The best order of 7 unequal inverse-square repellers in a linear harmonic trap

7 classical particles move on the x axis: 3 of kind A (charge q = 1, trap energy 0.5x² + 0.1x), 2 of kind B (charge q = 1, trap energy 0.5x² − 0.2x) and 2 of kind C (charge q = 4, trap energy 2x²). A pair at distance r adds qq′/r². Find the order in the ground state, and enclose its energy E₀.

Bounds, including the cost of other orders, are rounded outwards (lower ones down, upper ones up), and the closest rival's energy down and its slack up. Percentages come from the printed bounds.

In a fixed order each pair energy is convex in x′ − x, so it lies above its tangent at trial positions, a constant force 2qq′/r³. The particles then decouple. With G the net force on one from the others and the linear term, minimizing kx²/2 − Gx, where k = q, gives E ≥ E_trial − Σ (kx − G)²/(2k) for that whole order. Take AAACCBB at −3.43, −2.5, −1.68, −0.53, 1.05, 2.32, 3.29. For each later particle, a row gives the distance, the pair energy and the force on that particle.
A₁ | 0.93, 1.156, 2.4865 | 1.75, 0.327, 0.3732 | 2.9, 0.476, 0.328 | 4.48, 0.199, 0.089 | 5.75, 0.03, 0.0105 | 6.72, 0.022, 0.0066
A₂ | 0.82, 1.487, 3.6273 | 1.97, 1.031, 1.0464 | 3.55, 0.317, 0.1788 | 4.82, 0.043, 0.0179 | 5.79, 0.03, 0.0103
A₃ | 1.15, 3.025, 5.2601 | 2.73, 0.537, 0.3932 | 4, 0.063, 0.0313 | 4.97, 0.04, 0.0163
C₄ | 1.58, 6.409, 8.1129 | 2.85, 0.492, 0.3456 | 3.82, 0.274, 0.1435
C₅ | 1.27, 2.48, 3.9055 | 2.24, 0.797, 0.7118
B₆ | 0.97, 1.063, 2.1914
particle | G | kx | slack
A₁ | −3.3938 | −3.43 | 0.00066
A₂ | −2.4942 | −2.5 | 1.7×10⁻⁵
A₃ | −1.8004 | −1.68 | 0.0072
C₄ | −1.9675 | −2.12 | 0.0029
C₅ | 4.1566 | 4.2 | 0.00024
B₆ | 2.3194 | 2.32 | 1.8×10⁻⁷
B₇ | 3.2799 | 3.29 | 5.1×10⁻⁵
The rows' pair energies sum to 2.21 + 2.908 + 3.665 + 7.175 + 3.277 + 1.063, and the trap adds 19.406. The minimum for AAACCBB is therefore in [39.692, 39.704].

trial for AAACCBB | lower | upper | gap/E₀
equal spacing 1.1 from −3.5, matched to the equilibrium | −37 | 45 | 207%
equilibrium rounded to 0.1 | 38.6 | 39.8 | 3.0%
equilibrium rounded to 0.01 | 39.692 | 39.704 | 0.030%
equilibrium rounded to 0.001 | 39.70337 | 39.70352 | 0.00038%

The closest rival, AACCABB, taken at −3.26, −2.29, −1.04, 0.54, 1.69, 2.51, 3.45, has the unbalanced forces 0.058, −0.128, 0.214, −0.179, −0.083, 0.163, −0.045, so it can't go below its energy less its slack, 40.005 − 0.038 = 39.967. Certifying all 210 orders at their equilibria, in interval arithmetic, took 0.4 s. The table has the lowest 14 and the highest two.
rank | order | spacings | E, at least
1 | AAACCBB | 0.93, 0.82, 1.16, 1.58, 1.27, 0.97 | 39.70351
2 | AACCABB | 0.96, 1.26, 1.57, 1.15, 0.83, 0.93 | 40.003
3 | AACACBB | 0.96, 1.25, 1.10, 1.11, 1.26, 0.96 | 40.223
4 | AACCBAB | 0.96, 1.26, 1.57, 1.15, 0.81, 0.94 | 40.249
5 | AACCBBA | 0.96, 1.26, 1.57, 1.16, 0.81, 0.91 | 40.526
6 | AABCCAB | 0.93, 0.82, 1.14, 1.56, 1.25, 0.98 | 40.89
7 | AACBCAB | 0.96, 1.25, 1.10, 1.09, 1.23, 0.97 | 40.92
8 | AAACBCB | 0.92, 0.81, 1.14, 1.10, 1.11, 1.46 | 41.05
9 | ABACCAB | 0.93, 0.80, 1.14, 1.57, 1.25, 0.98 | 41.14
10 | ACACABB | 1.45, 1.11, 1.10, 1.14, 0.82, 0.93 | 41.15
11 | AABCCBA | 0.93, 0.82, 1.14, 1.57, 1.25, 0.94 | 41.18
12 | AACBCBA | 0.96, 1.25, 1.10, 1.09, 1.24, 0.94 | 41.21
13 | ACACBAB | 1.45, 1.11, 1.10, 1.14, 0.81, 0.93 | 41.40
14 | BAACCAB | 0.90, 0.81, 1.15, 1.57, 1.25, 0.98 | 41.41
209 | CBABAAC | 1.07, 0.67, 0.65, 0.64, 0.67, 1.06 | 50.17
210 | CBBAAAC | 1.07, 0.67, 0.64, 0.64, 0.67, 1.06 | 50.36
The first equilibrium's energy is at most 39.70352. So 39.70351 ≤ E₀ ≤ 39.70352, and the ground state is AAACCBB. Any other order costs at least 0.29 more, about 0.73% of E₀.